Weighted Anderson clusters for the spin-(½, 3/2) Heisenberg dimerized J₁–J₂ chain

Each cell n ∈ ℤ has spins aₙ and bₙ of lengths ½ and 3/2 (ħ = 1), and

H = Σₙ [aₙ·bₙ + 0.75 bₙ·aₙ₊₁ + 2 (aₙ·aₙ₊₁ + bₙ·bₙ₊₁)].

Bound the ground-state energy per cell, e, by sharing each coupling among its copies in a finite cluster, equally and then optimally.

Gaps come from the printed, rounded bounds.

If the translates of K add up to H, then e is at least K's lowest level. All bounds are verified and rounded outwards. On the consecutive sites a₁, b₁, a₂, b₂ (written a₁…b₂), equal shares give

K = (1/2) (a₁·b₁ + a₂·b₂) + (3/4) b₁·a₂ + 2 (a₁·a₂ + b₁·b₂).

For total spin 0, with a₁ + b₁ of length 1 or 2, the matrix is [[−233/32, −13√15/32], [−13√15/32, −243/32]]. The sectors of K begin at −(119 + 8√10)/16 ≈ −9.019 for total spin 0 (2 multiplets), −7.214 for 1 (4), −4.644 for 2 (4), −0.156 for 3 (3) and 6.3125 for 4 (1). So e ≥ −9.019.

On b₁…b₃, equal shares give

K = (1/2) (a₂·b₂ + a₃·b₃) + (3/8) (b₁·a₂ + b₂·a₃) + 2 a₂·a₃ + b₁·b₂ + b₂·b₃.

The lowest sectors of K begin at −6.376 for total spin ½ (8 multiplets), −7.564 for 3/2 (13), −5.446 for 5/2 (12) and −2.488 for 7/2 (8). So e ≥ −7.564.

The lowest multiplet has ⟨a₂·b₂⟩ = −0.19 and ⟨a₃·b₃⟩ = −0.28; ⟨b₁·a₂⟩ = 0.10 and ⟨b₂·a₃⟩ = 0.16; ⟨b₁·b₂⟩ = −2.992 and ⟨b₂·b₃⟩ = −2.982. To first order, moving part of a positive coupling to a copy with a higher mean raises the level. Optimizing and rounding gives

K = a₂·b₂ + 0.75 b₂·a₃ + 2 a₂·a₃ + b₁·b₂ + b₂·b₃.

The lowest sectors of K begin at −6.026 for total spin ½, −7.5243 for 3/2, −6.781 for 5/2 and −3.399 for 7/2. So e ≥ −7.525. This cluster's −7.523 in the table below uses the shares before rounding.

Matrix-product states of bond dimension χ give e ≤ −6.153 (χ = 2), −6.459 (χ = 4), −6.618 (χ = 8), −6.656 (χ = 16), −6.672 (χ = 32) and −6.676 (χ = 48). For 7 of the 12 clusters tried, picked by their results, the table has the lower bound with equal shares, that level's total spin, and the bound with optimized shares. A gap is the distance to −6.676 as a fraction of |e| ≈ 6.676.

cluster | spins | states | equal shares | total spin | gap | optimized | gap | time
a₁…b₂ | 4 | 64 | −9.019 | 0 | 35% | −9.019 | 35% | 0.01 s
b₁…b₃ | 5 | 256 | −7.564 | 3/2 | 13% | −7.523 | 13% | 0.06 s
a₁…b₃ | 6 | 512 | −7.278 | 1 | 9.0% | −7.090 | 6.2% | 0.1 s
b₁…b₄ | 7 | 2048 | −7.229 | ½ | 8.3% | −7.065 | 5.8% | 0.2 s
a₁…b₄ | 8 | 4096 | −7.292 | 0 | 9.2% | −7.062 | 5.8% | 1 s
a₁…a₅ | 9 | 8192 | −7.231 | ½ | 8.3% | −7.004 | 4.9% | 1 s
b₁…b₅ | 9 | 16384 | −7.032 | 3/2 | 5.3% | −6.878 | 3.0% | 2 s

So −6.878 ≤ e ≤ −6.676. The lower bound comes from the row b₁…b₅, whose shares are listed below. The cluster a₁…a₅, which cuts b₀·a₁, a₀·a₁, b₀·b₁ on the left and a₅·b₅, a₅·a₆, b₄·b₅ on the right, leaves an optimized gap of 0.328, which is 1.6 times the 0.202 of b₁…b₅, which cuts a₁·b₁, a₁·a₂, b₀·b₁ on the left and b₅·a₆, a₅·a₆, b₅·b₆ on the right. On b₁…b₄ optimizing gains 0.164. With the rest kept equal, reweighting aₙ·bₙ alone recovers 21% of the unrounded gain; bₙ·aₙ₊₁ alone, 29%; aₙ·aₙ₊₁ and bₙ·bₙ₊₁ alone, 54% (separate gains need not add up).

On b₁…b₅, the rounded shares below, listed from left to right, prove e ≥ −6.878. At the optimum, some state of the lowest level gives all copies of a term one mean. The means are uncertified.

term | copies' means at equal shares | new shares | common mean at the optimum | trial state
aₙ·bₙ | −0.33, −0.38, −0.40, −0.57 | 0.24, 0.35, 0.38, 0.03 | −0.419 | −0.583
bₙ·aₙ₊₁ | 0.26, 0.24, 0.28, 0.39 | 0.12, 0.24, 0.18, 0.21 | 0.314 | 0.443
aₙ·aₙ₊₁ | −0.63, −0.28, −0.62 | 0.58, 0.98, 0.44 | −0.471 | −0.420
bₙ·bₙ₊₁ | −3.12, −2.71, −2.73, −3.08 | 0.33, 0.67, 0.67, 0.33 | −2.875 | −2.793

Periodic rings have the uncertified energies per cell −4.8334 for 3 cells (above [−6.878, −6.676]), −7.0608 for 4 (below) and −6.1483 for 5 (above).

With coupling J on aₙ·aₙ₊₁ and bₙ·bₙ₊₁, the cluster b₁…b₃ has these rounded best shares. The upper bounds use χ ≤ 16.

J | equal-share bound | shares of aₙ·bₙ | bₙ·aₙ₊₁ | bₙ·bₙ₊₁ | e ≥ | e ≤
0.5 | −2.200 | 0.6, 0.4 | 0.34, 0.41 | 0.24, 0.26 | −2.198 | −2.097
1 | −3.892 | 0.75, 0.25 | 0, 0.75 | 0.5, 0.5 | −3.833 | −3.511
3 | −11.291 | 1, 0 | 0, 0.75 | 1.5, 1.5 | −11.265 | −9.878
4 | −15.030 | 1, 0 | 0, 0.75 | 2, 2 | −15.011 | −13.116